Temple's bound for an excited level of H₇⁶⁺ as a piece of the body-centred cubic lattice

Nuclei 1–7, each of charge 1, are fixed at (0,1,0), (1,0,1), (1,2,1), (2,1,0), (2,1,2), (3,0,1) and (3,2,1), in units of 3/√3. An electron in ℝ³, at distances r₁, …, r₇ from them, has H = −½Δ − 1/r₁ − … − 1/r₇ in atomic units. We enclose the lowest level E that transforms like y under Cs, about the centroid, from a trial function's mean ⟨H⟩ and variance σ².

Bounds are rounded outwards (lower ones down, upper ones up), and gaps come from the printed numbers. Each basis's ⟨H⟩ and Eckart's numerator are rounded up, and ρ and Eckart's denominator down.

The point group Cs makes the sites within {2,3} and {6,7} equivalent. The distances, which the sums use unrounded, are
site | to 1 | to 2 | to 3 | to 4 | to 5 | to 6 | to 7 | others' charge/distance, summed
1 | 0 | 3 | 3 | 3.46 | 4.90 | 5.74 | 5.74 | 1.51
2 | 3 | 0 | 3.46 | 3 | 3 | 3.46 | 4.90 | 1.78
4 | 3.46 | 3 | 3 | 0 | 3.46 | 3 | 3 | 1.91
5 | 4.90 | 3 | 3 | 3.46 | 0 | 3 | 3 | 1.83
6 | 5.74 | 3.46 | 4.90 | 3 | 3 | 0 | 3.46 | 1.62

All trial functions below have E's symmetry. If ρ is at most the next level of that symmetry, then ⟨(H−E)(H−ρ)⟩ ≥ 0, so E ≥ ⟨H⟩ − σ²/(ρ − ⟨H⟩) once ⟨H⟩ < ρ. Birman–Schwinger with N Sturmian shells on each of the 7 sites and a bounded tail certifies these floors under the first three such levels:
N | lowest | second | third | time
2 | −4.51 | −4.50 | −3.19 | 30 ms
4 | −2.55 | −2.48 | −1.86 | 40 ms
6 | −2.30 | −2.11 | −1.60 | 0.1 s
8 | −2.26 | −2.04 | −1.59 | 0.7 s
10 | −2.248 | −2.016 | −1.588 | 3.0 s
So take ρ = −2.02.

As a first trial function u, add up
3e^(−0.15rᵢ²) + 10e^(−0.8rᵢ²) + 4e^(−5rᵢ²) for i = 2, and its negative for i = 3;
e^(−0.15rᵢ²) + 3e^(−0.8rᵢ²) + e^(−5rᵢ²) for i = 6, and its negative for i = 7.
With T = −½Δ and V = T − H, normalized u has ⟨T⟩ = 0.729, ⟨V⟩ = 2.873, ‖Tu‖² = 1.455, 2⟨Tu,Vu⟩ = 6.052 and ⟨V²⟩ = 9.557. So ⟨H⟩ is in [−2.145, −2.144] and σ² = ‖Hu‖² − ⟨H⟩² ≈ 1.455 − 6.052 + 9.557 − 4.598, from unrounded integrals, is at most 0.363, which gives E ≥ −2.145 − 0.363/0.124 ≥ −5.08.

Now give each site Gaussians with exponents 0.015×2.5ʲ, j = 0–32 for s, 0–16 for p, 0–7 for d and 2–5 for f, and keep their combinations of that symmetry; the interval integrals take 29 s. Temple uses the Ritz vector, and Lehmann's bound is Temple's maximized over the basis, which grows in j or in angular momentum, whichever gives the smaller σ². The split is the percentage of σ² within 0.1 of a site, from 0.1 to 1, and beyond 1 (uncertified).
basis | size | ⟨H⟩ | σ² ≤ | split | Temple | Lehmann | its gap/(−E)
s, j≤4 | 10 | −2.136 | 0.444 | 35/48/17 | −5.97 | −5.69 | 159%
s, j≤7 | 16 | −2.175 | 0.266 | 70/13/17 | −3.90 | −3.73 | 69%
s, j≤11 | 24 | −2.176 | 0.0959 | 41/11/48 | −2.80 | −2.77 | 27%
sp, j≤11 | 132 | −2.234 | 0.0446 | 76/5/19 | −2.45 | −2.42 | 8.3%
sp, j≤16 | 187 | −2.2348 | 0.0145 | 27/16/57 | −2.303 | −2.287 | 2.3%
spd, j≤16 | 315 | −2.2386 | 0.00423 | 82/3/15 | −2.258 | −2.257 | 0.82%
spd, j≤21 | 325 | −2.23860 | 0.00113 | 33/12/55 | −2.2438 | −2.2429 | 0.19%
spdf, j≤21 | 417 | −2.23876 | 0.000389 | 91/2/7 | −2.2406 | −2.2405 | 0.078%
spdf, j≤26 | 427 | −2.238768 | 7.24×10⁻⁵ | 50/11/39 | −2.23910 | −2.23907 | 0.013%
spdf, j≤32 | 439 | −2.238768 | 3.92×10⁻⁵ | 8/19/73 | −2.23895 | −2.23892 | 0.0068%
In the last row Temple's bound is 3.92×10⁻⁵/0.219 ≈ 0.00018 under ⟨H⟩, and beats the Sturmian floor −2.248.

Raising the top exponent from 3.4×10⁶ to 3.3×10⁸ divides σ² by 5.4 and lifts Temple's bound by 0.0015, while the unrounded ⟨H⟩ moves by less than 10⁻⁹. A missing cusp costs variance in proportion to (charge × ψ)² at the site. The best ψ has |ψ| < 0.0001 at {1}, |ψ| = 0.39 at {2,3}, |ψ| < 0.0001 at {4}, |ψ| < 0.0001 at {5} and |ψ| = 0.18 at {6,7}, which, counting every site, predicts shares of <1%, 82%, <1%, <1% and 18%; within 0.1 of the sites, the row spdf, j≤21 has <1%, 83%, <1%, <1% and 17%.

Leaving out some of the 439 functions moves the two unrounded bounds as follows:
left out | ⟨H⟩ rises by | Lehmann falls by
j>11 | 3.5×10⁻⁶ | 0.14
exponents up to 0.0375 | 6.3×10⁻⁷ | 1.1×10⁻⁵
p | 0.0014 | 0.027
d | 0.0015 | 0.015
f | 0.00016 | 0.0024
those on {1} | 3.9×10⁻⁵ | 0.00077
those on {2,3} | 0.045 | 0.068
those on {4} | 0.00029 | 0.0057
those on {5} | 0.00020 | 0.0042
those on {6,7} | 0.0084 | 0.0068

The second level's floor from N = 4, −2.48, is under E itself and can't serve as ρ. With ρ = −2.11 from N = 6, Temple's last gap would be 0.00030 in place of 0.00018. Lehmann's method with two levels under ρ = −1.59 gives E ≥ −2.23882. Its floor for the second level of this symmetry, with the second Ritz value, puts that level in [−1.999291, −1.999216], which is [0.23947, 0.23961] above E. By Eckart's inequality, at most (⟨H⟩ − E)/(ρ − E) ≤ 5.2×10⁻⁵/0.218 ≤ 0.00024 of the last Ritz vector's squared norm lies outside the true state. Altogether −2.23882 ≤ E ≤ −2.238768.